A Delsarte–Yudin test of an eigenspace embedding of the point graph of a generalized quadrangle of order (3, 3) as a ground state of 1/r³ on S¹⁴

N = 40 classical particles lie on the unit sphere in ℝ¹⁵, and r is the chord between two. The energy E sums 1/r³ over all 780 pairs, and E₀ is its minimum. The candidate is the vertices of the point graph of a generalized quadrangle of order (3, 3), which is distance-regular with intersection array {12, 9; 1, 4}, projected on the eigenspace −4 of its adjacency matrix and normalized.

Bounds are rounded outwards (lower ones down, upper ones up). Unlike other decimals, differences from a bound (also as percentages) use its printed value.

A vertex has 12, 27 others at graph distances 1, 2. The eigenvalue equation for the inner products t_i at distance i reads 12t₁ = −4, 1 + 2t₁ + 9t₂ = −4t₁, so they are −1/3, 1/9. Their squares sum to 8/3 over all vertices, which confirms the dimension 40/(8/3) = 15.

With t = x·y = 1 − r²/2, a pair has f(t) = 1/(2 − 2t)^(3/2). The zonal polynomials of S¹⁴ are P₁ = t, P₂ = (15t² − 1)/14, P₃ = (17t³ − 3t)/14, P₄ = (323t⁴ − 102t² + 3)/224, … Decimals are calculated from unrounded values, and then rounded.
t | partners n | f | P₂ | P₃ | P₄
−1/3 | 12 | 0.22964 | 1/21 | 5/189 | −11/567
1/9 | 27 | 0.42188 | −11/189 | −113/5103 | 367/45927
So E/N = ½ Σ n f = 7.0732. The candidate's structure factors S_k = 1 + Σ n P_k are S₁ = 0, S₂ = 0, S₃ = 136/189, S₄ = 1672/1701, so it's a 2-design. Any configuration's S_k are sums of squares, and for h = Σ c_k P_k,
2E/N = 40c₀ − h(1) + Σ n (f − h) + Σ_(k≥1) c_k S_k.
A bound needs h ≤ f and c₁, c₂, … ≥ 0.

Interpolating f at its own −1/3, −1/3, 1/9, 1/9 gives Newton coefficients 0.22964, 0.25834, 0.39192, 0.53257, and h = 0.39858 + 0.63333 P₁ + 0.64194 P₂ + 0.43859 P₃. It proves E₀/N ≥ 6.915, and misses the candidate by (c₃S₃)/2 ≈ 0.158.

In an ideal 3-design, the 39 partners would have Σt = −1, Σt² = 5/3, Σt³ = −1. Gauss quadrature puts them at the roots of 36t² + 21t − 1, that is at −0.6276, 0.0443, with weights 4.06, 34.94. Let h touch f nearby. The divided differences of f at −2/3, −2/3, 0, 0 are
order 0: 0.16432, 0.16432, 0.35355, 0.35355
order 1: 0.14789, 0.28385, 0.53033
order 2: 0.20395, 0.36971
order 3: 0.24864
Newton's products expand as
t + 2/3 = 2/3 + P₁
(t + 2/3)² = 23/45 + (4/3) P₁ + (14/15) P₂
(t + 2/3)²t = 4/45 + (95/153) P₁ + (56/45) P₂ + (14/17) P₃
So h = 0.38925 + 0.57421 P₁ + 0.49977 P₂ + 0.20476 P₃. The slack f − h = (t + 2/3)²t² f⁽⁴⁾(ξ)/24 is nonnegative, like every derivative of f. Hence E₀/N ≥ (40c₀ − h(1))/2 ≈ (40 × 0.38925 − 1.668)/2, and
6.951 ≤ E₀/N ≤ 7.074.

These bounds differ by 0.123, which is 12% of the 0.990 saved over random positions. Of the slack, 12.7% comes from t = −1/3, 27.0% from t = 1/9 and 60.3% from S₃. The candidate is not a ground state: numerical descent reaches a verified E/N ≤ 7.001, which is below the candidate's E/N by 0.0722, or 59% of the gap. So 6.951 ≤ E₀/N ≤ 7.001.

Lower degrees give 6.63 (degree 1, contacts at −0.026) and 6.88 (degree 2, contacts at −1, 0.018).